Two qubits with YY coupling, and one mode with bond coupling

With Pauli matrices X, Y, Z and an untruncated oscillator a, in units of a's quantum,
H = 0.5Z₁ + Z₂ + 0.5Y₁Y₂ + a†a + 0.8Y₁Y₂(a + a†).
Bound the ground energy E from below, by sums of squares and by constraints on the ground state's moments.

Bounds are rounded outwards (lower ones down, upper ones up). Gaps and percentages come from the printed numbers, unless stated otherwise.

H is real and commutes with Z₁Z₂. A Ritz state with up to 8 quanta gives E ≤ −1.82997603, which is S ≈ 0.249 below the uncoupled level at −1.581. Dropping the square A†A with A = 0.8Y₁Y₂ + a leaves −0.64 + 0.5Z₁ + Z₂ + 0.5Y₁Y₂, so E ≥ −2.2212, a gap of 1.6 S.

Any other squares A†A may be dropped too, if what remains acts on the qubits alone. Letting A combine a, a† and qubit operators of the same symmetry gives −1.8487, closing 95% of that gap. Further terms in A, the best pair first, with the runners-up in brackets:
X₁X₂a and X₁X₂a†: −1.8368, 98% closed (in their place, the pair with Y₁Y₂a would reach about −1.8368 and that with Z₁a −1.8368).
Z₁a and Z₁a†: −1.83072, 99.8% closed (in their place, the pair with Z₂a would reach about −1.83072 and that with iX₁Y₂a −1.83072).

Pruned and rounded, such a certificate is H = R + Σ Qᵢⱼvᵢ†vⱼ, with Q positive semidefinite and given by its lower triangle:
v = (X₁X₂, iX₁Y₂, Y₁Y₂, Z₁Z₂, a, a†, Z₁a, Z₁a†, X₁X₂a),
Q = [0.419; −0.478, 0.87; −0.057, 0.293, 0.245; −0.197, 0.18, 0.053, 0.146; 0.064, −0.003, 0.085, −0.009, 0.064; −0.064, 0.083, 0.029, 0.038, −0.001, 0.013; 0.112, −0.526, −0.134, 0.128, 0.021, −0.003, 0.867; 0.112, −0.143, −0.048, −0.068, 0.003, −0.021, 0.001, 0.039; 0, 0.06, 0.029, −0.017, 0, 0, −0.101, 0, 0.017].
Expanding reproduces H's terms with oscillators, here up to adjoints:
Y₁Y₂a: 0.526 + 0.143 + 0.085 + 0.029 + 0.017 = 0.8
a†a: 0.064 + 0.013 + 0.867 + 0.039 + 0.017 = 1
Z₂a: −0.06 + 0.128 − 0.068 = 0
X₁X₂a: 0.064 − 0.064 = 0
iX₁Y₂a: 0.003 + 0.083 − 0.134 + 0.048 = 0
iY₁X₂a: −0.112 + 0.112 = 0
Z₁Z₂a: −0.029 − 0.009 + 0.038 = 0
a²: −0.001 + 0.001 = 0
Z₁a²: 0.003 − 0.003 = 0
Z₁a†a: 2·0.021 − 2·0.021 = 0
What remains is R = −1.732 − 0.044(Z₁ − Z₂) + 0.106(X₁X₂ + Y₁Y₂) − 0.114Z₁Z₂, whose lowest eigenvalue gives E ≥ −1.848. This short version closes 95% of the first gap.

Allowing every A that is linear in the oscillator is the same as minimizing ⟨H⟩ over moments of degree 2 with all ⟨A†A⟩ ≥ 0, and gives −1.83072. An eigenstate also has ⟨[H, O]⟩ = 0, which that optimum violates. Of the most violated cases, these four gain most, with shares from unrounded bounds:
[H, Y₁Y₂a²] = −1.6a − iX₁Y₂a² − 2iY₁X₂a² − 2Y₁Y₂a² has the mean −0.020. Imposed alone, it closes 4.5% of what is left.
[H, X₁X₂a²] = 1.6Z₁Z₂a − 2X₁X₂a² + 2iX₁Y₂a² + iY₁X₂a² has the mean 0.020. Imposed alone, it closes 4.5% of what is left.
[H, Z₁a] = 0.8iX₁Y₂ − Z₁a + iX₁Y₂a + 1.6i(X₁Y₂a² + X₁Y₂a†a) has the mean 0.0090. Imposed alone, it closes 3.7% of what is left.
[H, Z₂a] = 0.8iY₁X₂ − Z₂a + iY₁X₂a + 1.6i(Y₁X₂a² + Y₁X₂a†a) has the mean 0.0090. Imposed alone, it closes 3.7% of what is left.
A ground state has ⟨O†[H, O]⟩ ≥ 0 as well, since O cannot lower its energy. One case limits the fourth moment:
O = a²: ⟨1.6Y₁Y₂a†²a + 2a†²a²⟩ ≤ 0.

In the table O runs over the products whose commutator fits the degree, and ⟨Oᵢ†[H, Oⱼ]⟩ is a positive matrix.
constraints | moments | lower bound | gap/S | time
degree 2: squares | 27 | −1.83072 | 0.0030 | 8 ms
and [H, O] | 27 | −1.83029 | 0.0013 | 9 ms
and O†[H, O] | 27 | −1.83029 | 0.0013 | 30 ms
degree 4: squares alone | 65 | −1.83072 | 0.0030 | 20 ms
and O†[H, O] for O = a² | 65 | −1.830016 | 1.6e-4 | 20 ms
and [H, O] | 65 | −1.829998 | 8.8e-5 | 20 ms
and O†[H, O] | 65 | −1.82997607* | 1.6e-7 | 70 ms
*Proved, but the solver was too inaccurate to tell whether these constraints give more.
Squares of degree 4 alone gain nothing, as their quartic terms cannot cancel. The solver's residuals are bounded with the ground state's ‖aᵏψ‖ ≤ 0.8ᵏ, which follows from taking those powers for O. Maximizing ⟨H⟩ under the last row's constraints gives E ≤ −1.8299760 with no trial state.

With ⟨H⟩ held below the Ritz bound, the sixth row encloses these moments of the equal mixture of ground states:
moment | first row's optimum (uncertified) | proved
⟨Z₁⟩ | −0.784 | [−0.7847, −0.7846]
⟨Z₂⟩ | −0.784 | [−0.7847, −0.7846]
⟨Y₁Y₂⟩ | −0.525 | [−0.5271, −0.5269]
⟨Y₁Y₂a⟩ | −0.385 | [−0.3830, −0.3829]
⟨a²⟩ | 0.308 | [0.3063, 0.3064]
⟨a†a⟩ | 0.224 | [0.2232, 0.2233]